An atom without the Pauli principle: 7 bosons around a charge 14

In atomic units and in the continuum, seven bosons of unit mass around a fixed charge 14 have H = Σ (pᵢ²/2 − 14/rᵢ) + Σ 1/rᵢⱼ, with 21 pairs. Bound the lowest energy E.

Final and intermediate bounds are rounded outwards (lower ones down, upper ones up). Gaps and percentages come from the printed numbers.

1. No repulsion. All 7 can be in 1s, so E ≥ −7·14²/2 = −686.

2. Pair projections. Let Pᵢ project particle i on e^(−14r), outside which its energy is at least −49/2. Two particles in e^(−14r) have ⟨r₁₂⟩ = 5/32, so by Cauchy–Schwarz 1/rᵢⱼ ≥ 6.4PᵢPⱼ. With n = Σ Pᵢ,
H ≥ −343/2 − 147n/2 + 3.2n(n − 1).
Raising n lowers this while n < 735/64, so the worst n is 7: E ≥ −343/2 − 1029/2 + 134.4 = −551.6.

3. Hulthén screening. With v = δ/(e^(δr) − 1), 7 bosons in the potential −14v have at least S = −(7/2)(14 − δ/2)² = −686 + 49δ − 7δ²/8. A cloud with potential Q(1/r − v) turns p²/2 − 14/r into Q/14 of the screened operator plus 1 − Q/14 of the bare one, and each is filled separately. The kernel w = 1/r − v has a positive Fourier transform (Mathieu's inequality), and w(0) = δ/2. So the w-energy of 7 unit charges and a central −Q, self-energies included, isn't negative: Σ 1/rᵢⱼ ≥ QΣ w(rᵢ) − (7 + Q²)δ/4. The rows show the best Q from a scan of integers, and a few others.
Q = 3: E ≥ (3/14)S − (11/14)·686 − (7/4 + 9/4)δ ≥ −686 + 6.5δ − 0.1875δ², at least −629.7 for δ = 17.
Q = 5: E ≥ (5/14)S − (9/14)·686 − (7/4 + 25/4)δ ≥ −686 + 9.5δ − 0.3125δ², at least −613.9 for δ = 15.
Q = 7: E ≥ (1/2)S − (1/2)·686 − (7/4 + 49/4)δ ≥ −686 + 10.5δ − 0.4375δ², at least −623 for δ = 12.

4. Onsager's inequality with a fitted potential. The kernel (1 − e^(−μr))/r < 1/r is positive definite, and completing its square about a potential u(r)/r with u(0) = 0 gives Σ 1/rᵢⱼ ≥ Σ u(rᵢ)/rᵢ − ½∫(u′² + u″²/μ²)dr − 7μ/2. Choose a positive orbital φ with the cusp 14, and read off the Φ = u/r that makes it the ground state of p²/2 − 14/r + Φ. The rows are at and near φ's optimized power.
For φ = y^0.4·e^(−11.84r) with y = 1/(1 + 5.4r), the level is −70.0928 and Φ = 37.2384y + 8.1648y². Then u′ = 29.0736y² + 16.3296y³, u″ = −5.4(58.1472y³ + 48.9888y⁴) and dr = −dy/(5.4y²), so
∫u′² = (29.0736²/3 + 29.0736·8.1648 + 0.8·8.1648²)/5.4 ≤ 106.1, ∫u″² = 5.4·(0.8·29.0736² + 4·29.0736·8.1648 + 36·8.1648²/7) ≤ 10640,
and μ = 14 gives E ≥ −7·70.0928 − 106.1/2 − 10640/(2·14²) − 49 ≥ −619.9.
For φ = y^0.75·e^(−11r) with y = 1/(1 + 4r), the level is −60.5 and Φ = 45y + 10.5y². Then u′ = 34.5y² + 21y³, u″ = −4(69y³ + 63y⁴) and dr = −dy/(4y²), so
∫u′² = (34.5²/3 + 34.5·10.5 + 0.8·10.5²)/4 = 211.8, ∫u″² = 4·(0.8·34.5² + 4·34.5·10.5 + 36·10.5²/7) ≤ 11880,
and μ = 15 gives E ≥ −7·60.5 − 211.8/2 − 11880/(2·15²) − 52.5 = −608.3.
For φ = y²·e^(−11r) with y = 1/(1 + 1.5r), the level is −60.5 and Φ = 37.5y + 6.75y². Then u′ = 30.75y² + 13.5y³, u″ = −1.5(61.5y³ + 40.5y⁴) and dr = −dy/(1.5y²), so
∫u′² = (30.75²/3 + 30.75·6.75 + 0.8·6.75²)/1.5 = 372.8, ∫u″² = 1.5·(0.8·30.75² + 4·30.75·6.75 + 36·6.75²/7) ≤ 2732,
and μ = 9 gives E ≥ −7·60.5 − 372.8/2 − 2732/(2·9²) − 31.5 ≥ −658.3.

5. A trial state. All 7 in e^(−ζr), where ⟨1/r₁₂⟩ = 5ζ/8, have ⟨H⟩ = 7ζ²/2 − 98ζ + 105ζ/8. At ζ = 97/8, E ≤ −7·(97/8)²/2 = −65863/128 ≤ −514.5.

Result: −551.6 ≤ E ≤ −514.5. Relative to the trial energy's rise above step 1, 171.5, the gaps are 21.6% (pair projections), 58.0% (Onsager, Hulthén cloud) and 54.7% (Onsager, fitted orbital). The best product state has −516.3 (uncertified), 35.3 above the lower bound and 1.8 below the upper. For the power 0.75, the terms in μ come to about 78.9, or 84.1% of that bound's gap of 93.8.

Second case. Seven bosons of unit mass around a fixed charge 21 have H = Σ (pᵢ²/2 − 21/rᵢ) + Σ 1/rᵢⱼ, with 21 pairs.

1. No repulsion. All 7 can be in 1s, so E ≥ −7·21²/2 = −1543.5.

2. Pair projections. Let Pᵢ project particle i on e^(−21r), outside which its energy is at least −441/8. Two particles in e^(−21r) have ⟨r₁₂⟩ = 5/48, so by Cauchy–Schwarz 1/rᵢⱼ ≥ 9.6PᵢPⱼ. With n = Σ Pᵢ,
H ≥ −3087/8 − 1323n/8 + 4.8n(n − 1).
Raising n lowers this while n < 2205/128, so the worst n is 7: E ≥ −3087/8 − 9261/8 + 201.6 = −1341.9.

3. Onsager's inequality with a fitted potential. The kernel (1 − e^(−μr))/r < 1/r is positive definite, and completing its square about a potential u(r)/r with u(0) = 0 gives Σ 1/rᵢⱼ ≥ Σ u(rᵢ)/rᵢ − ½∫(u′² + u″²/μ²)dr − 7μ/2.
For φ = y^0.2·e^(−19.2r) with y = 1/(1 + 9r), the level is −184.32 and Φ = 50.76y + 9.72y². Then u′ = 41.04y² + 19.44y³, u″ = −9(82.08y³ + 58.32y⁴) and dr = −dy/(9y²), so
∫u′² = (41.04²/3 + 41.04·9.72 + 0.8·9.72²)/9 ≤ 115.2, ∫u″² = 9·(0.8·41.04² + 4·41.04·9.72 + 36·9.72²/7) ≤ 30870,
and μ = 20 gives E ≥ −7·184.32 − 115.2/2 − 30870/(2·20²) − 70 ≥ −1456.5.
For φ = y^0.46·e^(−18.24r) with y = 1/(1 + 6r), the level is −166.3488 and Φ = 66.9024y + 12.0888y². Then u′ = 54.8136y² + 24.1776y³, u″ = −6(109.6272y³ + 72.5328y⁴) and dr = −dy/(6y²), so
∫u′² = (54.8136²/3 + 54.8136·12.0888 + 0.8·12.0888²)/6 ≤ 296.9, ∫u″² = 6·(0.8·54.8136² + 4·54.8136·12.0888 + 36·12.0888²/7) ≤ 34840,
and μ = 20 gives E ≥ −7·166.3488 − 296.9/2 − 34840/(2·20²) − 70 ≥ −1426.5.
For φ = y^0.9·e^(−18.03r) with y = 1/(1 + 3.3r), the level is −162.54045 and Φ = 63.3501y + 9.31095y². Then u′ = 54.03915y² + 18.6219y³, u″ = −3.3(108.0783y³ + 55.8657y⁴) and dr = −dy/(3.3y²), so
∫u′² = (54.03915²/3 + 54.03915·9.31095 + 0.8·9.31095²)/3.3 ≤ 468.5, ∫u″² = 3.3·(0.8·54.03915² + 4·54.03915·9.31095 + 36·9.31095²/7) ≤ 15830,
and μ = 17 gives E ≥ −7·162.54045 − 468.5/2 − 15830/(2·17²) − 59.5 ≥ −1459.0.

4. A trial state. All 7 in e^(−ζr), where ⟨1/r₁₂⟩ = 5ζ/8, have ⟨H⟩ = 7ζ²/2 − 147ζ + 105ζ/8. At ζ = 153/8, E ≤ −7·(153/8)²/2 ≤ −1280.1.

Result: −1341.9 ≤ E ≤ −1280.1. Relative to the trial energy's rise above step 1, 263.4, the gaps are 23.5% (pair projections) and 55.6% (Onsager, fitted orbital). The best product state has −1281.9 (uncertified). For the power 0.46, the terms in μ come to about 113.6, or 77.6% of that bound's gap of 146.4.

Third case. Seven bosons of unit mass around a fixed charge 42 have H = Σ (pᵢ²/2 − 42/rᵢ) + Σ 1/rᵢⱼ, with 21 pairs.

1. No repulsion. All 7 can be in 1s, so E ≥ −7·42²/2 = −6174.

2. Pair projections. Let Pᵢ project particle i on e^(−42r), outside which its energy is at least −441/2. Two particles in e^(−42r) have ⟨r₁₂⟩ = 5/96, so by Cauchy–Schwarz 1/rᵢⱼ ≥ 19.2PᵢPⱼ. With n = Σ Pᵢ,
H ≥ −3087/2 − 1323n/2 + 9.6n(n − 1).
Raising n lowers this while n < 2205/64, so the worst n is 7: E ≥ −3087/2 − 9261/2 + 403.2 = −5770.8.

3. Onsager's inequality with a fitted potential. The kernel (1 − e^(−μr))/r < 1/r is positive definite, and completing its square about a potential u(r)/r with u(0) = 0 gives Σ 1/rᵢⱼ ≥ Σ u(rᵢ)/rᵢ − ½∫(u′² + u″²/μ²)dr − 7μ/2.
For φ = y^0.1·e^(−40r) with y = 1/(1 + 20r), the level is −800 and Φ = 120y + 22y². Then u′ = 98y² + 44y³, u″ = −20(196y³ + 132y⁴) and dr = −dy/(20y²), so
∫u′² = (98²/3 + 98·22 + 0.8·22²)/20 ≤ 287.3, ∫u″² = 20·(0.8·98² + 4·98·22 + 36·22²/7) ≤ 376000,
and μ = 50 gives E ≥ −7·800 − 287.3/2 − 376000/(2·50²) − 175 ≥ −5993.9.
For φ = y^0.22·e^(−39.14r) with y = 1/(1 + 13r), the level is −765.9698 and Φ = 149.1204y + 22.6798y². Then u′ = 126.4406y² + 45.3596y³, u″ = −13(252.8812y³ + 136.0788y⁴) and dr = −dy/(13y²), so
∫u′² = (126.4406²/3 + 126.4406·22.6798 + 0.8·22.6798²)/13 ≤ 662.2, ∫u″² = 13·(0.8·126.4406² + 4·126.4406·22.6798 + 36·22.6798²/7) ≤ 349800,
and μ = 50 gives E ≥ −7·765.9698 − 662.2/2 − 349800/(2·50²) − 175 ≥ −5937.9.
For φ = y^0.4·e^(−39.2r) with y = 1/(1 + 7r), the level is −768.32 and Φ = 129.36y + 13.72y². Then u′ = 115.64y² + 27.44y³, u″ = −7(231.28y³ + 82.32y⁴) and dr = −dy/(7y²), so
∫u′² = (115.64²/3 + 115.64·13.72 + 0.8·13.72²)/7 ≤ 885.0, ∫u″² = 7·(0.8·115.64² + 4·115.64·13.72 + 36·13.72²/7) ≤ 126100,
and μ = 30 gives E ≥ −7·768.32 − 885.0/2 − 126100/(2·30²) − 105 ≥ −5995.8.

4. A trial state. All 7 in e^(−ζr), where ⟨1/r₁₂⟩ = 5ζ/8, have ⟨H⟩ = 7ζ²/2 − 294ζ + 105ζ/8. At ζ = 321/8, E ≤ −7·(321/8)²/2 ≤ −5635.0.

Result: −5770.8 ≤ E ≤ −5635.0. Relative to the trial energy's rise above step 1, 539, the gaps are 25.2% (pair projections) and 56.2% (Onsager, fitted orbital). The best product state has −5636.8 (uncertified). For the power 0.22, the terms in μ come to about 245.0, or 80.9% of that bound's gap of 302.9.